Order of two Bloch levels at M in a hexagonal lattice with space group P3̄1c

A particle in the infinite continuum has H = −∇² + V, with

V = 0.1 C₁ + 0.1 C₂ + 0.05 C₃
C₁ = cos 2z
C₂ = [sin x − sin y − sin(x − y)] sin z
C₃ = cos(2x − y + 2z) + cos(x − 2y − 2z) + cos(x + y − 2z)

The coordinates are the phases bᵢ·r of the cell's reciprocal basis, so ∇² = ∂x² + ∂x∂y + ∂y² + 0.25∂z², with energies in units of ħ²b₁²/2m. Reciprocal vectors G = (h, j, l) have integer entries, and |G|² = h² + hj + j² + 0.25l².

At Bloch vector k = (1/2, 0, 0), sector A is even under (x, y, z) → (−x, −x + y, z + π) and (−x, −y, −z). Sector B is odd under (−x, −x + y, z + π) and (−x, −y, −z). Bound their lowest levels, E_A and E_B, and Δ = E_B − E_A.

Bounds are rounded outwards (lower ones down, upper ones up), and each term in a sum's upper bound is rounded up. Percentages and bounds on Δ come from the printed numbers.

Term by term V ≥ −(0.1×1 + 0.1×3 + 0.05×3) = −0.55, and subdividing the cell proves V ≥ v = −0.51.

Sector A has symmetrized waves of kinetic energy 0.25, 0.5, 0.75, …, of which nine are needed.

function | kinetic energy t | mean square
f₁ = cos(x/2) | 0.25 | 1/2
f₂ = sin(x/2) sin z | 0.5 | 1/4
f₃ = cos(x/2) cos 2z | 1.25 | 1/4
f₄ = cos(3x/2 − y + z) − cos(x/2 + y − z) | 2 | 1
f₅ = cos(3x/2 − y − z) − cos(x/2 + y + z) | 2 | 1
f₆ = sin(3x/2) sin z | 2.5 | 1/4
f₇ = cos(3x/2 − y + 2z) + cos(x/2 + y − 2z) | 2.75 | 1
f₈ = cos(3x/2 − 2y − 2z) + cos(x/2 − 2y − 2z) | 4.25 | 1
f₉ = cos(5x/2 − y + 2z) + cos(3x/2 + y − 2z) | 5.75 | 1

C₁f₁ = f₃
C₂f₁ = (1/2) f₂ + (1/4) f₄ − (1/4) f₅ + (1/2) f₆
C₃f₁ = (1/2) f₇ + (1/2) f₈ + (1/2) f₉
Vf₁ = 0.05 f₂ + 0.1 f₃ + 0.025 f₄ − 0.025 f₅ + 0.05 f₆ + 0.025 f₇ + 0.025 f₈ + 0.025 f₉

So f₁ has energy θ = 0.25, and squared couplings (after normalization) w₂ = 0.05²/2 = 0.00125, w₃ = 0.1²/2 = 0.005, w₄ = 0.025²×2 = 0.00125, w₅ = 0.025²×2 = 0.00125, w₆ = 0.05²/2 = 0.00125, w₇ = 0.025²×2 = 0.00125, w₈ = 0.025²×2 = 0.00125 and w₉ = 0.025²×2 = 0.00125. Orthogonal to f₁, H ≥ t + v ≥ 0.5 − 0.51 = −0.01. By the Schur complement, any E below −0.01 with Σ w/(t + v − E) ≤ θ − E is a lower bound. At E = −0.02 the sum is 0.00125/0.01 + 0.005/0.76 + 0.0025/1.51 + 0.00125/2.01 + 0.00125/2.26 + 0.00125/3.76 + 0.00125/5.26 ≤ 0.125 + 0.007 + 0.002 + 0.001 + 0.001 + 0.001 + 0.001 = 0.138, and θ − E = 0.27, so E_A ≥ −0.02. Temple's inequality gives nothing from f₁, since −0.01, the bound on the sector's second level, doesn't exceed θ. V averages −0.05 in f₂, so f₁ + u f₂ has energy (0.25 + 0.05 u + 0.225 u²)/(1 + 0.5 u²), and u = −0.24 gives E_A ≤ 0.25.

Sector B starts at t = 0.25, 0.5, 1, …, of which eleven are needed.

function | t | mean square
g₁ = sin(x/2) | 0.25 | 1/2
g₂ = cos(x/2) sin z | 0.5 | 1/4
g₃ = sin(x/2 − y + z) | 1 | 1/2
g₄ = sin(x/2 − y − z) | 1 | 1/2
g₅ = sin(x/2) cos 2z | 1.25 | 1/4
g₆ = sin(3x/2 − y + z) − sin(x/2 + y − z) | 2 | 1
g₇ = sin(3x/2 − y − z) − sin(x/2 + y + z) | 2 | 1
g₈ = cos(3x/2) sin z | 2.5 | 1/4
g₉ = sin(3x/2 − y + 2z) + sin(x/2 + y − 2z) | 2.75 | 1
g₁₀ = sin(3x/2 − 2y − 2z) − sin(x/2 − 2y − 2z) | 4.25 | 1
g₁₁ = sin(5x/2 − y + 2z) + sin(3x/2 + y − 2z) | 5.75 | 1

C₁g₁ = g₅
C₂g₁ = (1/2) g₂ − (1/2) g₃ + (1/2) g₄ + (1/4) g₆ − (1/4) g₇ − (1/2) g₈
C₃g₁ = −(1/2) g₉ + (1/2) g₁₀ + (1/2) g₁₁
Vg₁ = 0.05 g₂ − 0.05 g₃ + 0.05 g₄ + 0.1 g₅ + 0.025 g₆ − 0.025 g₇ − 0.05 g₈ − 0.025 g₉ + 0.025 g₁₀ + 0.025 g₁₁

Here θ = 0.25, and w₂ = 0.05²/2 = 0.00125, w₃ = 0.05² = 0.0025, w₄ = 0.05² = 0.0025, w₅ = 0.1²/2 = 0.005, w₆ = 0.025²×2 = 0.00125, w₇ = 0.025²×2 = 0.00125, w₈ = 0.05²/2 = 0.00125, w₉ = 0.025²×2 = 0.00125, w₁₀ = 0.025²×2 = 0.00125 and w₁₁ = 0.025²×2 = 0.00125. E must stay below 0.5 − 0.51 = −0.01. At E = −0.02 the sum is 0.00125/0.01 + 0.005/0.51 + 0.005/0.76 + 0.0025/1.51 + 0.00125/2.01 + 0.00125/2.26 + 0.00125/3.76 + 0.00125/5.26 ≤ 0.125 + 0.010 + 0.007 + 0.002 + 0.001 + 0.001 + 0.001 + 0.001 = 0.148, and θ − E = 0.27, so E_B ≥ −0.02. Temple fails, as −0.01 ≤ θ. V averages −0.05 in g₂, so g₁ + u g₂ has energy (0.25 + 0.05 u + 0.225 u²)/(1 + 0.5 u²), and u = −0.24 gives E_B ≤ 0.25.

So far −0.27 ≤ Δ ≤ 0.27, which leaves the order open. Now let P project on a sector's n functions of least kinetic energy, listed above or not. Ritz's upper bound ignores the rest. Schur's lower bound keeps the couplings to them, but lowers V to −0.51 among them. Aronszajn's lowers W = V + 0.51 ≥ 0 to WP(PWP)⁻¹PW, and also bounds the second level, which Temple's inequality needs.

sector | n | Ritz (upper) | Schur | Aronszajn | Temple | (upper − best lower)/splitting | time
A | 1 | 0.25 | −0.02 | −0.02 | no bound | 3628% | 4 ms
A | 3 | 0.244 | 0.228 | 0.228 | 0.167 | 215% | 4 ms
A | 7 | 0.2381 | 0.2331 | 0.2332 | 0.1916 | 66% | 5 ms
A | 16 | 0.23483 | 0.23414 | 0.23415 | 0.22060 | 9.1% | 6 ms
A | 38 | 0.2342289 | 0.2342208 | 0.2342209 | 0.2339628 | 0.11% | 12 ms
A | 90 | 0.23422154 | 0.23422140 | 0.23422140 | 0.23421443 | 0.0019% | 31 ms
B | 1 | 0.25 | −0.02 | −0.02 | no bound | 3628% | 4 ms
B | 4 | 0.237 | 0.220 | 0.221 | 0.165 | 215% | 4 ms
B | 9 | 0.2291 | 0.2263 | 0.2264 | 0.1991 | 36% | 5 ms
B | 21 | 0.22742 | 0.22670 | 0.22671 | 0.21428 | 9.5% | 7 ms
B | 49 | 0.2267850 | 0.2267800 | 0.2267800 | 0.2266224 | 0.067% | 14 ms
B | 112 | 0.22678036 | 0.22678032 | 0.22678032 | 0.22677880 | 0.00054% | 44 ms

Hence −0.00744122 ≤ Δ ≤ −0.00744104, and B is lower. The table's percentages take the splitting as 0.00744113. Among all the levels at this k (uncertified), E_A is band 2 and E_B is band 1.

First-order perturbation theory gives Δ = 0, missing the splitting. Second order gives 0.25 − 0.00125/0.25 − 0.005/1 − 0.0025/1.75 − 0.00125/2.25 − 0.00125/2.5 − 0.00125/4 − 0.00125/5.5 ≈ 0.2370 for A, which is provably too high, by about 37% of |Δ|. For B it gives 0.25 − 0.00125/0.25 − 0.005/0.75 − 0.005/1 − 0.0025/1.75 − 0.00125/2.25 − 0.00125/2.5 − 0.00125/4 − 0.00125/5.5 ≈ 0.2303, which is provably too high, by about 47% of |Δ|.

Against E_B ≈ 0.226780, at n = 9 the Ritz value, 0.229020, is 0.002240 too high and the Schur bound, 0.226359, is 0.000421 too low. The omitted part of the state has mean kinetic energy 3.0 and mean potential −0.10 (uncertified), where the bound assumes −0.51. Giving every omitted function the least of their kinetic energies, 2.5, makes the Schur bound 0.225271, which multiplies its error by 3.6. Using the floor −0.55 instead makes the Schur bound 0.226310, which multiplies its error by 1.1.